Freezing one spin at a time: a lower bound for a C₁₀H₁₀ dianion with one square in the Hubbard model

The neutral parent is C₁₀H₁₀, with the SMILES C=CC(C=C)=C1C=CC1=C. Its 10 carbons, numbered in that order, have one π orbital each, and the 10 bonds are 1–2–3–4–5, 6–7–8–9–10, 3–6 and 6–9. The Hamiltonian is H = −t Σ hᵢⱼ + U Σ nᵢ↑nᵢ↓, where hᵢⱼ = Σσ (c†ᵢσ cⱼσ + h.c.) hops along a bond. Here t = 1 and U = 4, so energies are in units of t.

We bound E₀, the lowest energy of this finite lattice model with 12 π electrons, from below using only 10×10 matrices.

Bounds are rounded outwards (lower ones down, upper ones up), unless marked “about”. Gaps and percentages come from the printed numbers.

The Hückel levels are ±2.348, ±1.700, ±1, ±0.676 and ±0.371, so 12 free electrons close a shell below a gap of 0.305. Minimizing the one-body part and the interaction separately gives about −3.45. From above, the best determinant found, which breaks spin symmetry with |n↑ − n↓| up to 0.83, gives 1.909 and a Lanczos vector of spin 0 over 44,100 determinants gives E₀ ≤ 0.704, a correlation energy of 1.205.

Every multiplet has a state with six electrons of each spin. Write H = H↑ + H↓, where H↑ has the up spins' one-body terms and half of the interaction. The down electrons don't move in H↑ (a Falicov–Kimball model), so its minimum is found by freezing them on six atoms, raising those by 2, and filling the lowest six levels. H↓ has the same minimum. There are 210 patterns, in 128 symmetry classes, and all were bounded in interval arithmetic in <0.01 s. These are the lowest eight and the highest two. A bond is cut if just one of its ends holds a frozen electron.

frozen on | equivalent patterns | bonds cut | moving electrons there | energy ≥
{2, 3, 4, 6, 7, 9} | 1 | 5 | 2.38 | −0.1676
{2, 3, 4, 6, 9, 10} | 1 | 4 | 2.38 | −0.1591
{2, 3, 4, 7, 9, 10} | 1 | 7 | 2.47 | −0.1579
{2, 3, 4, 7, 8, 9} | 1 | 6 | 2.40 | −0.1115
{1, 2, 3, 4, 7, 9} | 2 | 7 | 2.46 | −0.1063
{2, 3, 4, 6, 8, 9} | 1 | 5 | 2.32 | −0.1009
{1, 2, 3, 4, 6, 9} | 2 | 4 | 2.40 | −0.0934
{1, 2, 3, 4, 5, 9} | 1 | 4 | 2.40 | −0.0839
{1, 5, 6, 8, 9, 10} | 1 | 5 | 2.64 | 0.6042
{1, 5, 6, 7, 8, 10} | 1 | 6 | 2.70 | 0.7433

With {2, 3, 4, 6, 7, 9} frozen, the filled levels are −1.102, −0.583, −0.414, −0.180, 0.525 and 1.586, and the next is 2.222. Before rounding, the filled levels add up to the table's first energy, so E₀ ≥ 2×(−0.1676) = −0.3352. That closes 75% of the distance from −3.45 to the upper bound and leaves 86% of the correlation energy.

Nothing yet makes the frozen and the moving electrons share one density, as the two spins do at Sᶻ = 0 in any multiplet. Adding Σ wᵢ(nᵢ↑ − nᵢ↓) to H↑ and subtracting it from H↓ leaves H unchanged, and keeps the halves mirror images. A moving electron now pays wᵢ and a frozen one −wᵢ. The table gives mean densities per spin and atom for the pattern above, each rounded on its own, and tuned values of w, with w₁ = 0.

equivalent atoms | frozen | moving | trial state | w
1, 5 | 0 | 0.91 | 0.56 | 0
2, 4 | 1 | 0.33 | 0.56 | −0.09
3 | 1 | 0.55 | 0.62 | −0.1
6 | 1 | 0.61 | 0.61 | −0.04
7 | 1 | 0.32 | 0.62 | −0.03
8 | 0 | 0.92 | 0.68 | 0
9 | 1 | 0.24 | 0.61 | −0.11
10 | 0 | 0.89 | 0.60 | 0.05

lowest patterns now | bonds cut | filled levels' sum ≥ | Σw over the pattern | energy ≥
{1, 3, 7, 8, 9, 10} | 6 | −0.1706 | −0.19 | 0.0194
{1, 3, 6, 7, 9, 10} | 5 | −0.2105 | −0.23 | 0.0195
{1, 2, 4, 6, 9, 10} | 6 | −0.2584 | −0.28 | 0.0216
{1, 2, 3, 6, 7, 10} | 4 | −0.1859 | −0.21 | 0.0241
{1, 2, 3, 7, 9, 10} | 6 | −0.2542 | −0.28 | 0.0258
{1, 2, 4, 7, 9, 10} | 7 | −0.2425 | −0.27 | 0.0275

So E₀ ≥ 2×0.0194 = 0.0388, and the gap shrinks by 36%, to 55% of the correlation energy. For other U and electron numbers N the same steps give:

U | N | a lowest pattern at w = 0 | bonds cut | E₀ ≥ | with tuned w | E₀ ≤ (determinant)
−4 | 12 | {1, 3, 5, 6, 8, 10} | 9 | −30.091 | −29.746 | −28.205
0.5 | 12 | {2, 3, 4, 7, 9, 10} | 7 | −9.873 | −9.684 | −9.615
2 | 12 | {2, 3, 4, 7, 9, 10} | 7 | −5.513 | −5.172 | −4.222
8 | 12 | {2, 3, 6, 7, 8, 9} | 3 | 8.579 | 9.172 | 11.549
16 | 12 | {2, 3, 6, 7, 8, 9} | 3 | 24.956 | 25.698 | 27.922
4 | 10 | {1, 3, 5, 7, 9} | 10 | −6.426 | −6.426 | −4.521
4 | 14 | {1, 2, 3, 4, 5, 6, 9} | 3 | 7.052 | 7.595 | 8.962